Handy–Bessis bounds for the well x⁴ + 2x³ − 8x

A particle on the whole line has H = p² + V, with V = x⁴ + 2x³ − 8x and ħ = 2m = 1. Bound the lowest level, E₀.

Bounds, including derived ones, are rounded outwards (lower ones down, upper ones up). Widths come from the printed numbers.

The lowest state has no node, so μₜ = ∫xᵗψ dx are the moments of a positive measure. For a test function h, (H − E)h = R with
  R = −h″ + (x⁴ + 2x³ − 8x − E)h.
At E = E₀, ∫Rψ dx = 0. Taking h = xᵗ gives
  μₜ₊₄ + 2μₜ₊₃ − 8μₜ₊₁ − Eμₜ − t(t − 1)μₜ₋₂ = 0
With μ₀ = 1, in terms of E, μ₁, μ₂ and μ₃,
  μ₄ = E + 8μ₁ − 2μ₃
  μ₅ = −2E − 16μ₁ + Eμ₁ + 8μ₂ + 4μ₃
  μ₆ = 2 + 4E + 32μ₁ − 2Eμ₁ − 16μ₂ + Eμ₂
  μ₇ = −4 + 6μ₁ + 4Eμ₁ + 32μ₂ − 2Eμ₂ − 16μ₃ + Eμ₃

Their Hankel matrix must be positive. For instance,
  μ₂μ₄ − μ₃² = Eμ₂ + 8μ₁μ₂ − 2μ₂μ₃ − μ₃² ≥ 0
  μ₄μ₆ − μ₅² = 2E + 16μ₁ + 2E²μ₁ + 16Eμ₂ + E²μ₂ − 4μ₃ + 8Eμ₃ + 16Eμ₁² − E²μ₁² + 128μ₁μ₂ − 8Eμ₁μ₂ + 64μ₁μ₃ − 4Eμ₁μ₃ − 64μ₂² − 32μ₂μ₃ − 2Eμ₂μ₃ − 16μ₃² ≥ 0
Where that fails, some h has R > 0, which the integral above forbids at E₀. At E = −4,
  h = x⁴ − 3x³ + 3x + 4
  h″ = 12x² − 18x
  R = x⁸ − x⁷ − 6x⁶ − 5x⁵ + 38x⁴ − 4x³ − 36x² − 2x + 16
R is positive, with minimum 0.81 at x ≈ 0.936. As h > 0 too, the local energy E + R/h exceeds E, and E₀ > −4 (Barta).
At E = −1,
  h = x⁸ − 8x⁶ − 10x⁵ + 34x⁴ + 36x³ − 20x² − 68x − 23
  h″ = 56x⁶ − 240x⁴ − 200x³ + 408x² + 216x − 40
  R = x¹² + 2x¹¹ − 8x¹⁰ − 34x⁹ + 15x⁸ + 168x⁷ + 68x⁶ − 390x⁵ − 173x⁴ + 350x³ + 116x² − 100x + 17
R is positive, with minimum 2.9 at x ≈ 1.30. Here h changes sign at x ≈ −0.408 and 1.71. Kept only where h < 0, so that hR < 0, the test function is a trial state of energy below E, so E₀ < −1.
The table has the best bounds found as more moments are used, each with an exactly checked h. Diagonalization guides the search for E. The interval's width is relative to the first excitation energy, E₁ − E₀ ≈ 5.56.

moments up to | matrix size | E₀ | width | seconds
x⁴ | 3 | ≥ −5.1 | — | 0.02
x⁶ | 4 | ≥ −5.1 | — | 0.02
x⁸ | 5 | ≥ −3.4 | — | 0.02
x¹⁰ | 6 | [−3.1, 0.8] | 0.70 | 0.03
x¹² | 7 | [−2.7, −1.2] | 0.27 | 0.03
x¹⁴ | 8 | [−2.18, −1.4] | 0.14 | 0.04
x¹⁶ | 9 | [−2.18, −1.89] | 0.052 | 0.04
x²⁰ | 11 | [−2.013, −1.960] | 0.0095 | 0.07
x²⁴ | 13 | [−1.9917, −1.982] | 0.0017 | 0.09
x²⁸ | 15 | [−1.9900, −1.9885] | 2.7×10⁻⁴ | 0.1
x³² | 17 | [−1.98943, −1.98921] | 4.0×10⁻⁵ | 0.2
x⁴⁰ | 21 | [−1.9892718, −1.9892673] | 8.1×10⁻⁷ | 0.3

Any positive factor may multiply both the measure and the test function, which changes the recursion. With moments up to x¹⁶, and factors scaled to the diagonalized state's size:

factor | E₀ | width
exp(−0.13x²) | [−2.09, −1.92] | 0.031
exp(−0.3x²) | [−2.026, −1.940] | 0.015
exp(−x²) | [−1.996, −1.9878] | 0.0015

With the factor exp(−x²),
  R = −h″ + 4xh′ + (x⁴ + 2x³ − 4x² − 8x + 2 − E)h
  μₜ₊₄ + 2μₜ₊₃ − 4μₜ₊₂ − 8μₜ₊₁ + [2(2t + 1) − E]μₜ − t(t − 1)μₜ₋₂ = 0
At E = −2.04,
  h = x⁸ − 2x⁷ − 3x⁶ + 5x⁴ + 11x³ + 20.4x² + 19x + 10.3
  h′ = 8x⁷ − 14x⁶ − 18x⁵ + 20x³ + 33x² + 40.8x + 19
  h″ = 56x⁶ − 84x⁵ − 90x⁴ + 60x² + 66x + 40.8
  R = x¹² − 11x¹⁰ − 6x⁹ + 69.04x⁸ − 19.08x⁷ − 117.72x⁶ + 59.8x⁵ + 68.9x⁴ − 42.16x³ − 7.584x² + 4.36x + 0.812
R is positive, with minimum 0.052 at x ≈ −0.215. Also h > 0, so E₀ > −2.04.
At E = −1.86,
  h = x⁶ + x⁵ − 1.5x⁴ − 5x³ − 7x² − 7.3x − 3.5
  h′ = 6x⁵ + 5x⁴ − 6x³ − 15x² − 14x − 7.3
  h″ = 30x⁴ + 20x³ − 18x² − 30x − 14
  R = x¹⁰ + 3x⁹ − 3.5x⁸ − 20x⁷ + 8.86x⁶ + 34.56x⁵ − 9.89x⁴ − 21.1x³ + 7.38x² + 0.622x + 0.49
R is positive, with minimum 0.081 at x ≈ 0.701. Here h changes sign at x ≈ −0.899 and 2.09, so E₀ < −1.86.

moments up to | E₀ with this factor | width | seconds
x⁴ | ≥ −8.0 | — | 0.01
x⁶ | [−3.0, 3.5] | 1.2 | 0.02
x⁸ | [−2.6, −1.0] | 0.29 | 0.02
x¹⁰ | [−2.30, −1.90] | 0.072 | 0.03
x¹² | [−2.022, −1.90] | 0.022 | 0.04
x¹⁴ | [−2.002, −1.969] | 0.0059 | 0.04
x¹⁶ | [−1.996, −1.9878] | 0.0015 | 0.06
x²⁰ | [−1.98945, −1.98889] | 1.0×10⁻⁴ | 0.07
x²⁴ | [−1.989285, −1.989247] | 6.8×10⁻⁶ | 0.1
x²⁸ | [−1.9892725, −1.98926996] | 4.6×10⁻⁷ | 0.1
x³² | [−1.98927047, −1.98927029] | 3.2×10⁻⁸ | 0.2

E₀ is concave in the coefficient of x⁴ in V, with slope ⟨x⁴⟩. The same method gives E₀ ≥ −2.0943444 at 0.9 and E₀ ≥ −1.8906737 at 1.1. The chords to E₀ ≤ −1.98927029 at 1 put ⟨x⁴⟩ in [0.985, 1.051], and diagonalization gives 1.017.

Perturbation theory about the oscillator 4x², whose lowest state is exp(−x²), multiplies that state by 1 + h₁ + h₂ + …, with
  h₁ = (168x + 39x² − 16x³ − 6x⁴)/96
  h₂ = (48960x + 127890x² + 54480x³ − 19725x⁴ − 15168x⁵ − 820x⁶ + 960x⁷ + 180x⁸)/92160
Its partial sums, of the terms as rounded, compare with the best bounds on E₀ as follows.

order | energy term | sum | (sum − nearer bound)/(E₁ − E₀)
0 and 1 | 19/16 ≈ 1.188 | 1.188 | 0.57
2 | −1421/512 ≈ −2.775 | −1.587 | 0.072
3 | ≈ −1.415 | −3.002 | −0.18
4 | ≈ 0.166 | −2.836 | −0.15
5 | ≈ 1.124 | −1.712 | 0.050
6 | ≈ 0.799 | −0.913 | 0.19

Let E* be the lowest level for V = x⁴ + 2x³ − 4x. With test functions exp(−x²) h,
  R = −h″ + 4xh′ + (x⁴ + 2x³ − 4x² − 4x + 2 − E)h
  μₜ₊₄ + 2μₜ₊₃ − 4μₜ₊₂ − 4μₜ₊₁ + [2(2t + 1) − E]μₜ − t(t − 1)μₜ₋₂ = 0
  μ₄ = −2 + E + 4μ₁ + 4μ₂ − 2μ₃
  μ₅ = 4 − 2E − 14μ₁ + Eμ₁ − 4μ₂ + 8μ₃
  μ₆ = −14 + 8E + 44μ₁ − 2Eμ₁ + 14μ₂ + Eμ₂ − 20μ₃
At E = 0.3,
  h = x⁶ − 4x⁵ − 3x⁴ + 10x³ + 40x² + 45x + 47.4
  h′ = 6x⁵ − 20x⁴ − 12x³ + 30x² + 80x + 45
  h″ = 30x⁴ − 80x³ − 36x² + 60x + 80
  R = x¹⁰ − 2x⁹ − 15x⁸ + 16x⁷ + 113.7x⁶ + 10.2x⁵ − 145.7x⁴ − 28.2x³ + 54.4x² + 6.9x + 0.58
R is positive, with minimum 0.37 at x ≈ −0.0617. Also h > 0, so E* > 0.3.
At E = 0.56,
  h = x⁶ + 3x⁵ + 2x⁴ − 4x³ − 18x² − 22.5x − 24.4
  h′ = 6x⁵ + 15x⁴ + 8x³ − 12x² − 36x − 22.5
  h″ = 30x⁴ + 60x³ + 24x² − 24x − 36
  R = x¹⁰ + 5x⁹ + 4x⁸ − 16x⁷ − 20.56x⁶ + 13.82x⁵ + 23.48x⁴ − 0.56x³ − 6.32x² − 0.8x + 0.864
R is positive, with minimum 0.13 at x ≈ 0.399. Here h changes sign at x ≈ −2.40 and 1.94, so E* < 0.56.
Moments up to x³² put E* in [0.49387407, 0.49387415], and E* − E₀ in [2.48314436, 2.48314462].